Can HeH₅⁶⁺ as a hexagon hold together at any size?

Nuclei 1–6, of charges 1, 1, 1, 1, 2, 1, are fixed in order around a regular hexagon of side a about the origin of the xy plane, with 1 on the x axis. An electron in ℝ³, at distances r₁, …, r₆ from them, has H = −½Δ − 1/r₁ − 1/r₂ − 1/r₃ − 1/r₄ − 2/r₅ − 1/r₆ in atomic units. Does its ground energy E(a), plus the nuclear repulsion, ever fall below He⁺'s −2? If the charges are multiplied by t, below which t* does some size fall under the scaled atom's −2t²?

Bounds are rounded outwards (lower ones down, upper ones up), with coefficients of −1/a² rounded up and sizes after "up to" rounded down. The gap comes from the printed bounds.

The point group C₂v makes the sites within {1,3} and {4,6} equivalent. The repulsion is u/a with u = 8/1 + 8/1.73 + 4/2, which with exact distances is between 14.6 and 14.7. So HeH₅⁶⁺ can be bound only where B = a(−2 − E) exceeds u.

Large a. For any vector field F, ‖∇ψ + Fψ‖² ≥ 0 shows that E is above the least value of W = potential + ½div F − ½F². Take F radial, of size Z(1 − r²/(0.5a)²), within 0.5a of each nucleus Z, and zero elsewhere. There the other charges Z′, at distances xa, attract by at most Φ/a + Gr/a², with Φ = Σ Z′/x and G = Σ Z′/(x(x − 0.5)). So W ≥ −Z²/2 − Φ/a − Gr/a² + (Z²r²/2 − 2Zr)/(0.5a)². Minimizing over r leaves −Z²/2 − Φ/a − (2 + 0.25G/Z)²/(0.5a²). Outside, W is harmonic, and it jumps up on leaving a sphere, so it is no lower. With exact distances and Φ and G rounded up, E is above the least of these:
site 1: Φ = 2/1 + 3/1.73 + 1/2 ≈ 4.24 and G = 2/(1×0.5) + 3/(1.73×1.23) + 1/(2×1.5) ≈ 5.74, giving −0.5 − 4.24/a − 23.6/a²;
site 2: Φ = 2/1 + 2/1.73 + 2/2 ≈ 4.16 and G = 2/(1×0.5) + 2/(1.73×1.23) + 2/(2×1.5) ≈ 5.61, giving −0.5 − 4.16/a − 23.2/a²;
site 4: Φ = 3/1 + 2/1.73 + 1/2 ≈ 4.66 and G = 3/(1×0.5) + 2/(1.73×1.23) + 1/(2×1.5) ≈ 7.28, giving −0.5 − 4.66/a − 29.2/a²;
site 5: Φ = 2/1 + 2/1.73 + 1/2 ≈ 3.66 and G = 2/(1×0.5) + 2/(1.73×1.23) + 1/(2×1.5) ≈ 5.28, giving −2 − 3.66/a − 14.2/a².

Small a. E rises with a (Lieb–Simon) from the united atom's −24.5, so B ≤ u up to a = 14.6/22.5 ≥ 0.64. Birman–Schwinger floors carry that on. They keep 2 shells of Sturmians a site, and overstate the attraction by giving all later shells the next one's strength, 1/3:
E(0.64) ≥ −8.36 covers a ≤ 14.6/6.36, so up to 2.2.
E(2.2) ≥ −6.73 covers a ≤ 14.6/4.73, so up to 3.
From 3 on, the large-a formula gives B ≤ 9.9 ≤ 14.6. So no size of this HeH₅⁶⁺ is bound. With 1 shell the steps only get to 1.7. It takes 2 steps with 2 shells (50 ms) and one step with 3 shells (30 ms).

Charges times t, at size a/t, have t² times the energy and t³ times the repulsion, so t* = sup B/u. (Below it the cluster beats one atom and bare nuclei, though it may still break up in other ways.) The floors below use 11 shells, or where starred Neumann bracketing with a sphere around each nucleus. Between rows E rises, and a²E lies above its chord, being a minimum of functions linear in a. That gives a ceiling on B throughout the stretch from the row before. The last column, from Gaussians, is uncertified.
a | E ≥ | B ≤ | B ≤, throughout | B ≈
0.25 | −13.74 | 2.94 | 3.44 | 2.93
0.5 | −9.278 | 3.64 | 3.64 | 3.64
0.75 | −7.125 | 3.85 | 3.85 | 3.84
1 | −5.878 | 3.88 | 3.90 | 3.87
1.25 | −5.085 | 3.86 | 3.90 | 3.84
1.5 | −4.552 | 3.83 | 3.87 | 3.79
2 | −3.908 | 3.82 | 3.90 | 3.73
2.5 | −3.552 | 3.88 | 3.91 | 3.69
3 | −3.336 | 4.01 | 4.02 | 3.67
4 | −3.107 | 4.43 | 4.45 | 3.66
5 | −3.008 | 5.04 | 5.04 | 3.66
6 | −2.959* | 5.76 | 5.76 | 3.66
7.5 | −2.699* | 5.25 | 5.76 | 3.66
Beyond 7.5, the large-a formula gives B ≤ 5.56. At a = 1 a Sturmian trial function has E ≤ −5.856, so B reaches 3.85. The ceiling 5.76 comes from 6 ≤ a ≤ 7.5, where B is really about 3.66, so most of the slack there is in the floors. So 3.85/14.7 ≤ t* ≤ 5.76/14.6, or t* is in [0.261, 0.395], a gap of 51% of the lower end.